Sharing the field among bonds: the XYZ model in a field on an infinite chain of linked triangles

Each site has a spin ½ with Pauli matrices X, Y, Z, and a string is a product of these. H is the sum of h over all shifts of the site numbers by multiples of 3. Enclose the ground-state energy per cell, e₀, for
  (a) h = −2X₁X₂ − Y₁Y₂ − Z₁Z₂ − 3X₁X₃ − Y₁Y₃ + 2Z₁Z₃ − 2X₂X₃ − Y₂Y₃ − Z₂Z₃ − 2X₃X₄ − Y₃Y₄ − 4Z₁ − 4Z₂ − 3Z₃
  (b) h = −4X₁X₂ − Y₁Y₂ − 3X₁X₃ − Y₁Y₃ − Z₁Z₃ − 2X₂X₃ − Y₂Y₃ − Z₂Z₃ − 3X₃X₄ − Y₃Y₄ − Z₃Z₄ − 3Z₁ − 3Z₂ − 2Z₃
  (c) h = −9X₁X₂ − 4Y₁Y₂ − 17X₁X₃ − 7Y₁Y₃ + Z₁Z₃ − 10X₂X₃ − 5Y₂Y₃ − Z₂Z₃ − 9X₃X₄ − 4Y₃Y₄ − 24Z₁ − 12Z₂ − 24Z₃
  (d) h = −2X₁X₂ − 2X₁X₃ − 2X₂X₃ − 2X₃X₄ + Z₃Z₄ − 8Z₁ − 6Z₂ − Z₃

Bounds are rounded outwards (lower ones down, upper ones up). Percentages come from the rounded numbers as printed.

(a) Giving each term its own lowest eigenvalue, e₀ ≥ −28. On one bond, ZZ = q = ±1 is conserved, so YY = −qXX and the second Z is q times the first. That leaves two anticommuting strings, so xXX + yYY + zZZ with fields −b and −b′ has the lowest level qz − √((x − qy)² + (b + qb′)²), listed below for q = 1 and then −1. Each site's field may be divided among its bonds so as to raise the total. Split h, up to shifts, into the left sides of
  −2X₁X₂ − Y₁Y₂ − Z₁Z₂ + (1/2)Z₁ − 2Z₂ ≥ min(−1 − √(1² + (3/2)²), 1 − √(3² + (5/2)²)) = 1 − √61/2
  −3X₁X₃ − Y₁Y₃ + 2Z₁Z₃ − 3Z₁ − (5/2)Z₃ ≥ min(2 − √(2² + (11/2)²), −2 − √(4² + (1/2)²)) = −2 − √65/2
  −2X₂X₃ − Y₂Y₃ − Z₂Z₃ − 2Z₂ + (1/2)Z₃ ≥ 1 − √61/2
  −2X₃X₄ − Y₃Y₄ − Z₃ − (3/2)Z₄ ≥ min(−√(1² + (5/2)²), −√(3² + (1/2)²)) = −√37/2
So e₀ ≥ −√37/2 − √61 − √65/2 ≥ −14.8828.

For an upper bound, take these blocks side by side (unnormalized, with Z = 1 on ↑), repeated every three sites:
  6|↑↑⟩ + 5|↑↓⟩ + 4|↓↑⟩ + 2|↓↓⟩ on sites 1 and 3, with ⟨X₁⟩ = 68/81, ⟨Y₁⟩ = ⟨Y₃⟩ = 0, ⟨Z₁⟩ = 41/81, ⟨X₃⟩ = 76/81, ⟨Z₃⟩ = 23/81, ⟨X₁X₃⟩ = 64/81, ⟨Y₁Y₃⟩ = 16/81, ⟨Z₁Z₃⟩ = −1/81
  3|↑⟩ + |↓⟩ on site 2, with ⟨X₂⟩ = 3/5, ⟨Y₂⟩ = 0, ⟨Z₂⟩ = 4/5
A term's mean is the product of its parts' means in the blocks. This gives ⟨h⟩ = −2·(68/81)·(3/5) − (41/81)·(4/5) − 3·(64/81) − 16/81 + 2·(−1/81) − 2·(3/5)·(76/81) − (4/5)·(23/81) − 2·(76/81)·(68/81) − 4·(41/81) − 4·(4/5) − 3·(23/81) ≤ −13.0099.

Hence −14.8828 ≤ e₀ ≤ −13.0099, a gap of 14% of the trial energy's depth below the spectrum's mean (at 0). A ring of 12 sites gives −13.113 (uncertified).

(b) Term by term, e₀ ≥ −27. Split h, up to shifts, into the left sides of
  −4X₁X₂ − Y₁Y₂ − 2Z₁ − 2Z₂ ≥ min(−√(3² + 4²), −√(5² + 0²)) = −5
  −3X₁X₃ − Y₁Y₃ − Z₁Z₃ − Z₁ − (1/2)Z₃ ≥ min(−1 − √(2² + (3/2)²), 1 − √(4² + (1/2)²)) = −7/2
  −2X₂X₃ − Y₂Y₃ − Z₂Z₃ − Z₂ ≥ min(−1 − √(1² + 1²), 1 − √(3² + 1²)) = −1 − √2
  −3X₃X₄ − Y₃Y₄ − Z₃Z₄ − (3/2)Z₃ ≥ min(−1 − √(2² + (3/2)²), 1 − √(4² + (3/2)²)) = −7/2
So e₀ ≥ −13 − √2 ≥ −14.4143.

For an upper bound, take these blocks side by side, repeated every three sites:
  2|↑⟩ + |↓⟩ on site 2, with ⟨X₂⟩ = 4/5, ⟨Y₂⟩ = 0, ⟨Z₂⟩ = 3/5
  5|↑↑⟩ + 3|↑↓⟩ + 3|↓↑⟩ + 2|↓↓⟩ on sites 3 and 4, with ⟨X₃⟩ = ⟨X₄⟩ = 42/47, ⟨Y₃⟩ = ⟨Y₄⟩ = 0, ⟨Z₃⟩ = ⟨Z₄⟩ = 21/47, ⟨X₃X₄⟩ = 38/47, ⟨Y₃Y₄⟩ = −2/47, ⟨Z₃Z₄⟩ = 11/47
This gives ⟨h⟩ = −4·(42/47)·(4/5) − 3·(42/47)·(42/47) − (21/47)·(21/47) − 2·(4/5)·(42/47) − (3/5)·(21/47) − 3·(38/47) + 2/47 − 11/47 − 3·(21/47) − 3·(3/5) − 2·(21/47) ≤ −13.8038.

Hence −14.4143 ≤ e₀ ≤ −13.8038, a gap of 4.4% of the trial energy's depth below the spectrum's mean (at 0). A ring of 12 sites gives −13.843.

(c) Term by term, e₀ ≥ −127. Split h, up to shifts, into the left sides of
  −9X₁X₂ − 4Y₁Y₂ − 6Z₁ − 6Z₂ ≥ min(−√(5² + 12²), −√(13² + 0²)) = −13
  −17X₁X₃ − 7Y₁Y₃ + Z₁Z₃ − 12Z₁ − 12Z₃ ≥ min(1 − √(10² + 24²), −1 − √(24² + 0²)) = −25
  −10X₂X₃ − 5Y₂Y₃ − Z₂Z₃ − 6Z₂ − 6Z₃ ≥ min(−1 − √(5² + 12²), 1 − √(15² + 0²)) = −14
  −9X₃X₄ − 4Y₃Y₄ − 6Z₃ − 6Z₄ ≥ −13
So e₀ ≥ −65.

Both values of q tie on every bond, as these fields are tuned to make a product state exact. With ⟨Z⟩ = 2/3 and ⟨X⟩ = √5/3 on every site, ⟨h⟩ = −45·(5/9) − 60·(2/3) = −65. The bounds meet, so e₀ = −65.

(d) Term by term, e₀ ≥ −24. Split h, up to shifts, into the left sides of
  −2X₁X₂ − (1/2)Z₁ − 3Z₂ ≥ min(−√(2² + (7/2)²), −√(2² + (5/2)²)) = −√65/2
  −2X₁X₃ − 3Z₁ ≥ min(−√(2² + 3²), −√(2² + 3²)) = −√13
  −2X₂X₃ − 3Z₂ ≥ −√13
  −2X₃X₄ + Z₃Z₄ − Z₃ − (9/2)Z₄ ≥ min(1 − √(2² + (11/2)²), −1 − √(2² + (7/2)²)) = −1 − √65/2
So e₀ ≥ −1 − 2√13 − √65 ≥ −16.2734.

For an upper bound, take these blocks side by side, repeated every three sites:
  4|↑⟩ + |↓⟩ on site 1, with ⟨X₁⟩ = 8/17, ⟨Z₁⟩ = 15/17
  4|↑⟩ + |↓⟩ on site 2, with ⟨X₂⟩ = 8/17, ⟨Z₂⟩ = 15/17
  |↑⟩ + |↓⟩ on site 3, with ⟨X₃⟩ = 1, ⟨Z₃⟩ = 0
This gives ⟨h⟩ = −2·(8/17)·(8/17) − 2·(8/17) − 2·(8/17) − 2·(8/17) − 8·(15/17) − 6·(15/17) = −4514/289 ≤ −15.6193.

Hence −16.2734 ≤ e₀ ≤ −15.6193, a gap of 4.2% of the trial energy's depth below the spectrum's mean (at 0). A ring of 12 sites gives −15.731.